Anisotropic two-mode Rabi model with a cross-Kerr term: sixth level of a sector

A doublet (σz = ±1, σ₊ = σ₋† = |↑⟩⟨↓|) couples to untruncated oscillators a and b. In units of a's quantum,
H = a†a + 0.5b†b + 1.5σz + 0.25a†a b†b + 0.2(abσ₊ + a†b†σ₋) + 0.6(a†b†σ₊ + abσ₋).
Enclose the sixth-lowest eigenvalue E among the states that H connects to |0,0,↓⟩ (no quanta in a, none in b).

Bounds are rounded outwards (lower ones down, upper ones up). Gaps come from the printed numbers.

abσ₊ annihilates |0,0,↓⟩, and a†b†σ₊ and a†b†σ₋ alternately generate |0,0,↓⟩, |1,1,↑⟩, |2,2,↓⟩, |3,3,↑⟩, |4,4,↓⟩, …. In this chain d(n) = ⟨n|H|n⟩ and β(n) = ⟨n−1|H|n⟩², counting sites from 0.
|2j,2j,↓⟩: d(2j) = 2j + 0.5(2j) − 1.5 + 0.25(2j)² = j² + 3j − 1.5, β(2j) = 0.04(2j)².
|2j+1,2j+1,↑⟩: d(2j+1) = (2j+1) + 0.5(2j+1) + 1.5 + 0.25(2j+1)² = j² + 4j + 3.25, β(2j+1) = 0.36(2j+1)².
Thus d = −1.5, 3.25, 2.5, 8.25, 8.5, 15.25, 16.5, 24.25, … and β = 0, 0.36, 0.16, 3.24, 0.64, 9, 1.44, 17.64, ….

For any weight q > 0, a link can lower the energy by at most qψ(n)² + (β/q)ψ(n−1)², by a completed square. So H ≥ diag R, with R(n) = d(n) − q(n) − β(n+1)/q(n+1) and q(0) = 0. For the tail, q(2j) = 2j and q(2j+1) = 2j+1 give
R(2j) = j² + 3j − 1.5 − 2j − 0.36(2j+1) = j² + 0.28j − 1.86,
R(2j+1) = j² + 4j + 3.25 − (2j+1) − 0.04(2j+2) = j² + 1.92j + 2.17.
Beyond site 9, R(n) ≥ R(10) = 24.54 ≥ x = 14.172, so there the pivots of H − x, eliminated inwards by p(n) = d(n) − x − β(n+1)/p(n+1), are at least q(n). From q(10) = 10, rounding down:
p(9): 21.078 − 4/10 → 20.678
p(8): 12.328 − 29.16/20.678 → 10.917
p(7): 10.078 − 2.56/10.917 → 9.843
p(6): 2.328 − 17.64/9.843 → 0.535
p(5): 1.078 − 1.44/0.535 → −1.614
p(4): −5.672 + 9/1.614 → −0.096
p(3): −5.922 + 0.64/0.096 → 0.744
p(2): −11.672 − 3.24/0.744 → −16.027
p(1): −10.922 + 0.16/16.027 → −10.913
p(0): −15.672 + 0.36/10.913 → −15.64
With five negative pivots, Sylvester's law of inertia allows at most five levels below x, so E ≥ 14.172.

Cutting the chain after site 9 can only raise each level (Ritz). At x = 14.174, rounding up:
p(9): 21.076 → 21.076
p(8): 12.326 − 29.16/21.076 → 10.943
p(7): 10.076 − 2.56/10.943 → 9.843
p(6): 2.326 − 17.64/9.843 → 0.534
p(5): 1.076 − 1.44/0.534 → −1.62
p(4): −5.674 + 9/1.62 → −0.118
p(3): −5.924 + 0.64/0.118 → −0.5
p(2): −11.674 + 3.24/0.5 → −5.194
p(1): −10.924 + 0.16/5.194 → −10.893
p(0): −15.674 + 0.36/10.893 → −15.64
Six are negative, so E < 14.174.

Likewise, with more digits and enough sites to converge, for levels 1 to 7:
level | uncoupled | lower | upper
1 | −1.5 | −1.5753 | −1.5752
2 | 2.5 | 1.8750 | 1.8751
3 | 3.25 | 3.4222 | 3.4223
4 | 8.25 | 7.0466 | 7.0467
5 | 8.5 | 9.0561 | 9.0562
6 | 15.25 | 14.1734 | 14.1735
7 | 16.5 | 16.8461 | 16.8462
Levels 2 and 3 stay at least 1.54 apart.

Levels 5 to 7 have the mean spacing D ≈ 3.90. Each row is a separate certificate, whose pivots keep more digits than the worked ones.
last site kept | lower (pivots) | upper (chain cut there) | gap/D | time
5 | 7.98 (tail) | 16.41 | 2.2 | 4 ms
6 | 13.56 | 15.35 | 0.46 | 4 ms
7 | 14.162 | 14.203 | 0.011 | 4 ms
8 | 14.1674 | 14.1769 | 0.0024 | 4 ms
10 | 14.1734601 | 14.1734660 | 1.5e-6 | 4 ms
11 | 14.173464258 | 14.173464284 | 6.7e-9 | 4 ms
(tail): set by the least R further out.

The uncertified eigenvector's largest weights are 69% on |6,6,↓⟩, 14% on |5,5,↑⟩ and 13% on |7,7,↑⟩, with ⟨a†a⟩ ≈ 5.91, ⟨b†b⟩ ≈ 5.91 and ⟨σz⟩ ≈ −0.471.